Ising network of seven spins with a staggered mode

With Pauli matrices X, Y, Z, and no cut-off on the quanta, whose energy is the unit,
H = h + a†a + gV(a + a†), g = 0.3,
h = 0.5(X₁ + X₂ + X₃ + X₄ + X₅ + X₆ + X₇) − 0.25(Z₁Z₂ + Z₂Z₃ + Z₂Z₇ + Z₃Z₄ + Z₃Z₅ + Z₃Z₆ + Z₅Z₆),
V = Z₁ − Z₂ + Z₃ − Z₄ − Z₅ − Z₆ + Z₇.
Enclose the lowest energy E.

Bounds are rounded outwards (lower ones down, upper ones up). Gaps come from the printed numbers.

h has the lowest level −3.749. With |A|² = A†A, dropping |a + gV|² leaves h − 0.09V² ≥ −4.690, where
V² = 7 − 2(Z₁Z₂ − Z₁Z₃ + Z₁Z₄ + Z₁Z₅ + Z₁Z₆ − Z₁Z₇ + Z₂Z₃ − Z₂Z₄ − Z₂Z₅ − Z₂Z₆ + Z₂Z₇ + Z₃Z₄ + Z₃Z₅ + Z₃Z₆ − Z₃Z₇ − Z₄Z₅ − Z₄Z₆ + Z₄Z₇ − Z₅Z₆ + Z₅Z₇ + Z₆Z₇).
The bound ignores the commutators
C = [h, V] = −i(Y₁ − Y₂ + Y₃ − Y₄ − Y₅ − Y₆ + Y₇),
D = [V, C] = −2(X₁ + X₂ + X₃ + X₄ + X₅ + X₆ + X₇),
C†C = 7 − 2(Y₁Y₂ − Y₁Y₃ + Y₁Y₄ + Y₁Y₅ + Y₁Y₆ − Y₁Y₇ + Y₂Y₃ − Y₂Y₄ − Y₂Y₅ − Y₂Y₆ + Y₂Y₇ + Y₃Y₄ + Y₃Y₅ + Y₃Y₆ − Y₃Y₇ − Y₄Y₅ − Y₄Y₆ + Y₄Y₇ − Y₅Y₆ + Y₅Y₇ + Y₆Y₇).

Eigenstates have ⟨[H, Va]⟩ = ⟨(C − V)a − gV²⟩ = 0. Adding cg times this and its adjoint turns the square into |a + g(1 − c)V − gcC|², and leaves h − g²[(1 + c²)V² − c(1 − c)D + c²C†C]. Its lowest level, a lower bound on E for any c, is at least −4.650 at c = 0.05, −4.627 at 0.1, −4.622 at 0.15, −4.637 at 0.2 and −4.673 at 0.25 (near the best of eleven values tried, 60 ms in all). For c = 0.15 the operator is
h − 0.092025V² + 0.011475D − 0.002025C†C = −0.65835 + 0.47705(X₁ + X₂ + X₃ + X₄ + X₅ + X₆ + X₇) + 0.00405(Y₁Y₂ − Y₁Y₃ + Y₁Y₄ + Y₁Y₅ + Y₁Y₆ − Y₁Y₇ + Y₂Y₃ − Y₂Y₄ − Y₂Y₅ − Y₂Y₆ + Y₂Y₇ + Y₃Y₄ + Y₃Y₅ + Y₃Y₆ − Y₃Y₇ − Y₄Y₅ − Y₄Y₆ + Y₄Y₇ − Y₅Y₆ + Y₅Y₇ + Y₆Y₇) − 0.06595(Z₁Z₂ + Z₂Z₃ + Z₂Z₇ + Z₃Z₄ + Z₃Z₅ + Z₃Z₆) − 0.18405(Z₁Z₃ − Z₁Z₄ − Z₁Z₅ − Z₁Z₆ + Z₁Z₇ + Z₂Z₄ + Z₂Z₅ + Z₂Z₆ + Z₃Z₇ + Z₄Z₅ + Z₄Z₆ − Z₄Z₇ − Z₅Z₇ − Z₆Z₇) − 0.43405Z₅Z₆.

The adiabatic bound works with the coordinate q = (a + a†)/2 instead. The zero-point energy of an oscillator of frequency κ gives a†a ≥ (1 − κ²)q² − (1 − κ)/2, and what is left can be minimized at each q. The lowest level of h + 0.6qV is concave in q, so it lies above its chords, and its slope is at most 4.2 in size. At q = 0, ±0.4, …, ±2.8 it is at least −3.75, −4.043, −4.748, −5.716, −6.883, −8.212, −9.662, −11.189. With κ = 0.1 the worst piece is −2.215 − 2.9175q + 0.99q² − 0.45, at q ≈ 1.473, so E ≥ −4.815. A finer and wider grid gives −4.800 at κ = 0.1, and a coherent state at q = 1.5 gives E ≤ −4.323.

Ritz gives −3.997 with 1 quantum, −4.139 with 2, −4.319 with 4, −4.4331 with 8 and −4.4414695 with 16. From below, E ≥ x if every 128×128 pivot Fₙ = h + n − x − (n + 1)g²VFₙ₊₁⁻¹V is positive, where a completed square shows Fₙ ≥ n/2 for large n. With that and Ritz at 29 quanta, E is in [−4.4414703, −4.4414702] (0.7 s). Relative to the shift from h's level (≈ 0.692) the gaps are 36% (square), 26% (commutator) and 52% (adiabatic).

uncertified means | h | V² | D | C†C
lowest level at c = 0 | −2.72 | 21.87 | 10.83 | 3.19
at c = 0.15 | −2.52 | 24.08 | 10.26 | 3.39
Ritz state, with ⟨a†a⟩ ≈ 2.0 | −2.22 | 25.52 | 9.05 | 7.48

As g varies, with the lower bounds on the left:
g | square | commutator (c) | adiabatic (κ) | E | coherent state
0.075 | −3.781 | −3.772 (0.25) | −3.785 (0.93) | [−3.765, −3.764] | −3.749
0.15 | −3.885 | −3.850 (0.25) | −3.889 (0.75) | [−3.817, −3.816] | −3.749
0.225 | −4.111 | −4.039 (0.2) | −4.119 (0.4) | [−3.944, −3.943] | −3.760
0.3 | −4.690 | −4.622 (0.15) | −4.800 (0.1) | [−4.442, −4.441] | −4.323
0.45 | −9.111 | −9.100 (0.03) | −9.533 (0.05) | [−9.046, −9.045] | −9.031
0.6 | −16.613 | −16.609 (0.02) | −17.079 (0) | [−16.581, −16.580] | −16.572